Certified correlations of the spin-(3/2, ½) XXZ sawtooth chain

Each cell n ∈ ℤ has spins aₙ and bₙ of lengths 3/2 and ½ (ħ = 1), and

H = Σₙ [aˣₙbˣₙ + aʸₙbʸₙ + bˣₙaˣₙ₊₁ + bʸₙaʸₙ₊₁ + 1.5 (aᶻₙbᶻₙ + bᶻₙaᶻₙ₊₁ + aᶻₙaᶻₙ₊₁) + aˣₙaˣₙ₊₁ + aʸₙaʸₙ₊₁].

Bound the mean of O = (aᶻₙ)², averaged over n, in every ground state, and then other correlations.

Bounds, including those on probabilities, are rounded outwards (lower ones down, upper ones up). Widths and probabilities come from the printed bounds.

The spectrum of O runs from 0.25 to 2.25. A matrix-product state of bond dimension χ = 48 has energy at most U = −3.923 per cell. A ground state of H is a trial state for H + tΣₙO, so if that operator's energy is at least L(t), then t⟨O⟩ ≥ L(t) − U.

For t = 1, that operator is the sum of the translates of

K = aˣ₁bˣ₁ + aʸ₁bʸ₁ + bˣ₁aˣ₂ + bʸ₁aʸ₂ + 1.5 aᶻ₁bᶻ₁ + 1.5 bᶻ₁aᶻ₂ + aˣ₁aˣ₂ + aʸ₁aʸ₂ + 1.5 aᶻ₁aᶻ₂ + 0.5 (aᶻ₁)² + 0.5 (aᶻ₂)².

The sectors of K begin at −3.2241 for total Sᶻ = ±½, −1.339 for ±3/2, 2.375 for ±5/2 and 7.875 for ±7/2. The lowest is a root of 512λ³ + 1984λ² + 344λ − 2355. So ⟨O⟩ ≥ (−3.225 + 3.923)/1 ≥ 0.698.

Averaged over translations, any state's density matrix on the consecutive sites a₁, b₁, a₂, b₂, a₃, b₃ (written a₁…b₃) has equal marginals on its first and last four spins. Minimizing the energy over all such matrices, at round values of t picked with hindsight from the optimization below, gives:

t | L(t) | ⟨O⟩
−1 | −6.008 | ≤ 2.085
−0.5 | −4.964 | ≤ 2.082
−0.2 | −4.3602 | ≤ 2.186
0.2 | −3.6221 | ≥ 1.504
0.5 | −3.170 | ≥ 1.506
1 | −2.670 | ≥ 1.253

With t optimized for each side, and shown rounded, the interval closes as follows. Each row rests on separate certificates, which are not printed. Widths are fractions of the operator's spectral range.

best cluster tried of each length, by L(0) | L(0) | best t (lower, upper) | ⟨O⟩ | width | time
a₁b₁a₂ | −4.475 | 1.284, −4.2 | 0.719 to 2.197 | 74% | 0.08 s
a₁…b₂ | −4.475 | 1.284, −4.2 | 0.719 to 2.197 | 74% | 0.1 s
a₁…a₃ | −3.998 | 0.373, −0.84 | 1.496 to 2.100 | 30% | 0.3 s
a₁…b₃ | −3.977 | 0.32, −0.66 | 1.546 to 2.077 | 27% | 0.8 s

Without any U, a₁…b₃ allows 0.25 to 2.25; with U = −3.47499 (χ = 1), 0.808 to 2.248; with U = −3.846 (χ = 2), 1.353 to 2.154; with U = −3.902 (χ = 4), 1.485 to 2.105.

The same method bounds other means. The last two columns, from the density matrix that gives L(0) and from the trial state, are uncertified.

operator | spectral range | proved on a₁…b₃ | width | at L(0) | trial state
aˣₙbˣₙ + aʸₙbʸₙ | 2 | −0.614 to 0.189 | 40% | −0.209 | −0.204
bˣₙaˣₙ₊₁ + bʸₙaʸₙ₊₁ | 2 | −0.606 to 0.196 | 40% | −0.194 | −0.204
aᶻₙbᶻₙ | 1.5 | −0.638 to 0.581 | 81% | −0.070 | −0.034
bᶻₙaᶻₙ₊₁ | 1.5 | −0.643 to 0.578 | 81% | −0.020 | −0.035
aˣₙaˣₙ₊₁ + aʸₙaʸₙ₊₁ | 5.606 | −1.412 to −0.420 | 18% | −0.879 | −0.637
aᶻₙaᶻₙ₊₁ | 4.5 | −2.009 to −1.287 | 16% | −1.707 | −1.849
(aᶻₙ)² | 2 | 1.546 to 2.077 | 27% | 1.858 | 1.968
bᶻₙbᶻₙ₊₁ | 0.5 | −0.211 to 0.133 | 69% | −0.080 | −0.102
bˣₙbˣₙ₊₁ + bʸₙbʸₙ₊₁ | 1 | −0.250 to 0.338 | 59% | 0.183 | 0.248

These averages over n have consequences. The spin aₙ has z component ±3/2 with mean probability 64.8 to 91.4%. The signs of ⟨aˣₙbˣₙ + aʸₙbʸₙ⟩, ⟨bˣₙaˣₙ₊₁ + bʸₙaʸₙ₊₁⟩, ⟨aᶻₙbᶻₙ⟩, ⟨bᶻₙaᶻₙ₊₁⟩, ⟨bᶻₙbᶻₙ₊₁⟩ and ⟨bˣₙbˣₙ₊₁ + bʸₙbʸₙ₊₁⟩ stay open.